The Neumann gap of a polyomino of 20 squares

· · · · · A ·
· · · · B C ·
· · · · · D E
· F · G H I J
K L M N · · ·
O P Q R S · ·
· · · T · · ·

With ∂ψ/∂n = 0 on the boundary of these 20 unit squares, the continuum −∇² has λ₁ = 0. Bound λ₂. Refine the bounds with high-order elements.

Bounds are rounded outwards (lower ones down, upper ones up). Widths come from the printed bounds.

Let m be the mean of ψ on a square. Over adjacent pairs, Σ(m − m′)² ≤ ∫|∇ψ|², and the variance within the squares is at most ∫|∇ψ|²/π². Adding the variances between and within them gives 1/λ₂ ≤ 1/a + 1/π², where a is the gap of the squares' graph Laplacian.

Dropping EJ, OP, PQ and QR leaves a tree. Join every pair of squares by its path. By Cauchy–Schwarz, 20/a is at most the largest total length of the paths through one link.

link | smaller side | sizes | each side's summed distances to it | total length
GN | ABCDEGHIJ | 9, 11 | 27, 23 | 9×11 + 11×27 + 9×23 = 603
GH | ABCDEHIJ | 8, 12 | 19, 34 | 8×12 + 12×19 + 8×34 = 596
HI | ABCDEIJ | 7, 13 | 12, 46 | 7×13 + 13×12 + 7×46 = 569
MN | FKLMOPQ | 7, 13 | 11, 41 | 7×13 + 13×11 + 7×41 = 521
DI | ABCDE | 5, 15 | 6, 60 | 5×15 + 15×6 + 5×60 = 465
LM | FKLOP | 5, 15 | 5, 55 | 5×15 + 15×5 + 5×55 = 425
CD | ABC | 3, 17 | 2, 76 | 3×17 + 17×2 + 3×76 = 313
NR | RST | 3, 17 | 2, 54 | 3×17 + 17×2 + 3×54 = 247
KL | KO | 2, 18 | 1, 72 | 2×18 + 18×1 + 2×72 = 198
AC | A | 1, 19 | 0, 94 | 19 + 94 = 113
BC | B | 1, 19 | 0, 94 | 19 + 94 = 113
KO | O | 1, 19 | 0, 90 | 19 + 90 = 109
DE | E | 1, 19 | 0, 80 | 19 + 80 = 99
FL | F | 1, 19 | 0, 74 | 19 + 74 = 93
LP | P | 1, 19 | 0, 74 | 19 + 74 = 93
RS | S | 1, 19 | 0, 72 | 19 + 72 = 91
RT | T | 1, 19 | 0, 72 | 19 + 72 = 91
IJ | J | 1, 19 | 0, 70 | 19 + 70 = 89
MQ | Q | 1, 19 | 0, 64 | 19 + 64 = 83

So a ≥ 20/603 and λ₂ ≥ 0.0330. The full Laplacian has the diagonal (1, 1, 3, 3, 2, 1, 2, 2, 3, 2, 2, 4, 3, 3, 2, 3, 3, 4, 1, 1). With 0.053 taken off it, the pivots are 0.947, 0.947, 0.835, 1.75, 1.38, 0.947, 1.95, 1.43, 1.44, −0.171, 1.95, 2.38, 2.53, 2.49, 1.30, 1.23, 1.13, 2.12, 0.474, 0.0031. Only J's is negative, so a > 0.053 and λ₂ ≥ 0.0527. From above, try a bilinear ψ with these corner values:

  ·   ·   ·   ·   ·  24  24   ·
  ·   ·   ·   ·  23  23  23   ·
  ·   ·   ·   ·  23  21  19  18
  · −15 −15  −2   2  13  17  18
−16 −15 −14  −7  −1  10  16  18
−16 −15 −13 −11 −10 −12   ·   ·
−16 −15 −14 −12 −12 −11   ·   ·
  ·   ·   · −12 −12   ·   ·   ·

Summed from A to T, ∫|∇ψ|² = (6 + 16 + 64 + 192 + 10 + 4 + 250 + 780 + 178 + 16 + 6 + 16 + 160 + 352 + 6 + 16 + 30 + 16 + 12 + 0)/6 = 355, ∫ψ² = (19884 + 18232 + 16672 + 11112 + 11668 + 7834 + 268 + 1686 + 7144 + 10720 + 8652 + 7318 + 4630 + 2062 + 8652 + 7318 + 5640 + 4564 + 4560 + 5184)/36 = 4550 and ∫ψ = −3/2. Without its mean, ψ gives λ₂ ≤ 0.0781. On triangles of diameter h, Crouzeix–Raviart elements with Liu's correction, and conforming linear ones, give these lower and upper bounds:

h | edges | lower | upper | width/upper | time
1 | 137 | 0.0599 | 0.0792 | 24% | 10 ms
1/2 | 514 | 0.0646 | 0.0723 | 11% | 20 ms
1/4 | 1988 | 0.0667 | 0.0698 | 4.4% | 40 ms
1/8 | 7816 | 0.0676 | 0.0689 | 1.9% | 0.4 s (also bounding λ₃ to λ₆)

The finest mesh also proves λ₃ ≥ ρ = 0.366. For a normalized trial state u of energy Λ < ρ and a field σ with div σ = −Λu and σ·n = 0 on the walls, let η² = ∫|σ − ∇u|². Lehmann–Goerisch gives 1/λ₂ ≤ 1/Λ + ρη²/(Λ²(ρ − Λ)).

degree | triangles | η² | lower | upper Λ | width/upper | time
2 | 80 | 0.0024 | 0.0670 | 0.06991 | 4.2% | 20 ms
3 | 344, graded | 3.03×10⁻⁵ | 0.068191 | 0.068229 | 0.056% | 60 ms
4 | 608, graded | 8.5×10⁻⁷ | 0.0682065 | 0.0682076 | 0.0016% | 0.2 s